Spin conditions in density-matrix bounds: H₂SiSH⁺ with Si–S at 2.4 Å, (8e, 7o)

The model geometry is planar Cs, with these bond lengths in Å: Si–S 2.04; Si–H1 1.47; Si–H2 1.47; S–H3 1.36. Angles: H1–Si–S 115°, H2–Si–S 121°, H3–S–Si 96°. Dihedral: H1–Si–S–H3 180°. From there Si–S is set to 2.4 Å, the pieces moving rigidly. H is the Coulomb Hamiltonian of 8 electrons in the 7 natural orbitals of a CASSCF/cc-pVDZ solution, averaged equally over ³A′ and ¹A′, with 12 inner orbitals (10 a′, 2 a″) kept full. This finite model is defined by its integrals in double precision, and its lower bounds say nothing about the continuum.

Orbitals (Cs labels; main atomic weights):
1 (a′): on S; S 3s 88%
2 (a′): σ(S–H3); S 3p 61%, H3 1s 36%
3 (a′): σ(Si–S); S 3p 66%, Si 3p 23%
4 (a″): π(Si–S); S 3p 82%, Si 3p 17%
5 (a″): π*(Si–S); Si 3p 81%, S 3p 18%
6 (a′): σ*(Si–S); Si 3p 36%, S 3p 32%
7 (a′): σ*(S–H3); H3 1s 52%, S 3p 33%

The determinant Φ with occupations |2221100⟩ and unpaired spins up lies at −687.8191 hartree. E is H's lowest triplet eigenvalue, in millihartree (mEh) from there, and −E will be called the correlation energy. How much does each way of imposing the spin tighten the lower bound, and can the bounds order the triplet and the singlet of this H?

Energy bounds are rounded outwards (lower ones down, upper ones up). The gaps and percentages that follow come from the printed numbers.

⟨H⟩ is linear in the one- and two-electron density matrices (the moments), so its minimum under conditions that every state obeys is a lower bound, here certified in interval arithmetic. The minimizing moments are called the optimum. With annihilators a, occupations n = a†a and their total N, ⟨B†B⟩ ≥ 0 for any linear combination B of monomials aa (D), a†a† (Q) or a†a (G). For aaa (T1) or a†aa (T2), the three-electron terms cancel in ⟨B†B + BB†⟩ ≥ 0. T2′ is ⟨B†B + CC†⟩ ≥ 0, where C is of type a†aa and B adds single annihilators to it.

Full CI (290 ³A′ functions) gives a state Ψ with the leading weights |2221100⟩ 0.947, |2201120⟩ 0.013, |2211110⟩ 0.011, |2021102⟩ 0.011, |2212010⟩ 0.0097, |2210210⟩ 0.0013 and occupations 1.995, 1.974, 1.949, 1.009, 0.991, 0.052, 0.029. Ψ proves E ≤ −45.123 and is numerically exact, so a lower bound's gap to that is its own slack. The lowest singlet (¹A′, led by |2222000⟩ 0.916, |2211110⟩ 0.023) is at most −138.531, the lowest quintet (⁵A′, led by |2211110⟩ 0.939, |2121110⟩ 0.022) is at most 205.3 and the lowest septet (⁷A′, led by |2111111⟩ 0.921, |1211111⟩ 0.071) is at most 613.9.

With only ⟨X(N − 8)⟩ = 0, for X = 1 or a†a, every spin is admitted, so the singlet caps the bound at −138.531. ⟨X(S_z − 1)⟩ = 0 admits every S ≥ 1. ⟨S²⟩ = 2 on spin-averaged moments admits mixtures, such as 2/3 singlet and 1/3 quintet (2/3×0 + 1/3×6 = 2). Those trial states give 2/3×(−138.531) + 1/3×205.3 ≈ −23.9, which is above E, so this mixture does no harm. One can also fix ⟨S²⟩ together with any S_z of the triplet. In the top component, S_z = 1, which is Ψ's and has 5 ↑ and 3 ↓ electrons, ⟨S₋S₊⟩ = 2 − 1×2 = 0, so ⟨XS₊⟩ = 0 as well.

Lower bounds on E, with gaps over the correlation energy (– was not run):
imposed | moments | DQG | DQG+T1 | DQG+T1+T2′ | seconds | ⟨S²⟩ at DQG
no spin | 365 | −146.3 (224%) | −142.3 (215%) | −139.1 (208%) | 0.1/0.3/1.6 | 0.01
S², averaged | 365 | −64.08 (42%) | −51.03 (13%) | −47.46 (5.2%) | 0.1/0.3/1.6 | 2.00
S_z = 1 alone | 923 | −48.62 (7.7%) | −46.428 (2.9%) | – | 1.2/1.4 | 2.00
S², S_z = 0 | 923 | −64.05 (42%) | −50.52 (12%) | – | 0.6/1.0 | 2.00
S², S_z = 1, S₊ | 923 | −48.47 (7.4%) | −46.388 (2.8%) | −45.154 (0.069%) | 0.7/1.2/7.8 | 2.00

The top component closes 82% of the averaged DQG gap. In a true triplet, the projection theorem gives that component's n↑, n↓ = n/2 ± 1/2 ⟨s·S⟩ for an orbital with occupation n and spin s. At the DQG optima (uncertified):
orbital | n↑, n↓ in Ψ | top component | averaged n | averaged ⟨s·S⟩ | implied n↑, n↓
1 | 0.998, 0.997 | 0.997, 0.995 | 1.987 | 0.000 | 0.994, 0.994
2 | 0.987, 0.987 | 0.986, 0.985 | 1.946 | 0.058 | 1.002, 0.944
3 | 0.982, 0.967 | 0.981, 0.963 | 1.881 | 0.098 | 0.990, 0.892
4 | 0.997, 0.012 | 0.996, 0.019 | 1.204 | 0.855 | 1.030, 0.175
5 | 0.988, 0.003 | 0.984, 0.004 | 0.808 | 0.867 | 0.838, −0.030
6 | 0.032, 0.021 | 0.038, 0.021 | 0.121 | 0.088 | 0.105, 0.017
7 | 0.016, 0.014 | 0.017, 0.014 | 0.053 | 0.035 | 0.044, 0.009
No triplet has n₂↑ = 1.002, n₄↑ = 1.030 or n₅↓ = −0.030.

Even in the top component, the DQG optimum violates T1, for example on orbitals 2 [σ(S–H3)], 4 [π(Si–S)] and 7 [σ*(S–H3)]. For B = a₇↑a₄↓a₂↓ (braces are anticommutators), {B†, B} = n₂↓n₄↓n₇↑ + (1−n₂↓)(1−n₄↓)(1−n₇↑) = 1 − n₂↓ − n₄↓ − n₇↑ + n₂↓n₄↓ + n₂↓n₇↑ + n₄↓n₇↑ has the mean 0.0019 in Ψ, but −0.0004 in that optimum. Alone, this inequality gains next to nothing.

There too, the DQG optimum violates T2, for example on orbitals 1 [on S], 2 [σ(S–H3)], 3 [σ(Si–S)] and 4 [π(Si–S)]. Take B₁ = a†₃↑a₄↓a₁↓ and B₂ = a†₂↑a₄↓a₂↓.
rounded mean of | Ψ | DQG
{B₁†, B₁} = n₁↓(1−n₃↑)n₄↓ + (1−n₁↓)n₃↑(1−n₄↓) = n₃↑ − n₁↓n₃↑ + n₁↓n₄↓ − n₃↑n₄↓ | 0.0016 | 0.0020
{B₂†, B₂} = (1−n₂↑)n₂↓n₄↓ + n₂↑(1−n₂↓)(1−n₄↓) | 0.0009 | 0.0000
{B₁†, B₂} = −[n₄↓ + (1−n₄↓)]a†₁↓a†₂↑a₃↑a₂↓ = −a†₁↓a†₂↑a₃↑a₂↓ | −0.0003 | −0.0012
In the last column B₂ has a mean square of about zero, which by Cauchy–Schwarz leaves no room for such a cross term. For B = B₁ + 2B₂, ⟨B†B + BB†⟩ = 0.0020 + 4×0.0000 − 4×0.0012 = −0.0028, against 0.0040 in Ψ. Alone, this 2×2 block gains next to nothing.

With averaged moments, the DQG optimum violates T1, for example on orbitals 3 [σ(Si–S)], 4 [π(Si–S)] and 6 [σ*(Si–S)]. Take B₁ = a₆↓a₄↑a₃↑ and B₂ = a₆↑a₄↓a₃↑.
rounded mean of | averaged Ψ | DQG
{B₁†, B₁} = n₃↑n₄↑n₆↓ + (1−n₃↑)(1−n₄↑)(1−n₆↓) = 1 − n₃↑ − n₄↑ − n₆↓ + n₃↑n₄↑ + n₃↑n₆↓ + n₄↑n₆↓ | 0.008 | 0.017
{B₂†, B₂} = n₃↑n₄↓n₆↑ + (1−n₃↑)(1−n₄↓)(1−n₆↑) | 0.005 | −0.004
{B₁†, B₂} = [n₃↑ + (1−n₃↑)]a†₄↑a†₆↓a₆↑a₄↓ = a†₄↑a†₆↓a₆↑a₄↓ | 0.001 | 0.017
The last column's −0.004 for B₂ is already impossible, and the cross term makes it worse. For B = B₁ − B₂, ⟨B†B + BB†⟩ = 0.017 − 0.004 − 2×0.017 = −0.021, against 0.011 in the averaged Ψ.

The singlet is bounded with averaged moments and ⟨S²⟩ = 0. With the top component's bounds and the two trial energies, that encloses its height above the triplet.
conditions | singlet ≥ | at least | at most
DQG | −145.85 | −145.85 − (−45.123) = −100.727 | −138.531 − (−48.47) = −90.061
DQG+T1 | −141.79 | −141.79 − (−45.123) = −96.667 | −138.531 − (−46.388) = −92.143
DQG+T1+T2′ | −138.999 | −138.999 − (−45.123) = −93.876 | −138.531 − (−45.154) = −93.377
DQG proves that the singlet is the lower of the two in these orbitals, and the last rung pins the splitting to a width of 0.499, or 0.53% of the trial energies' difference.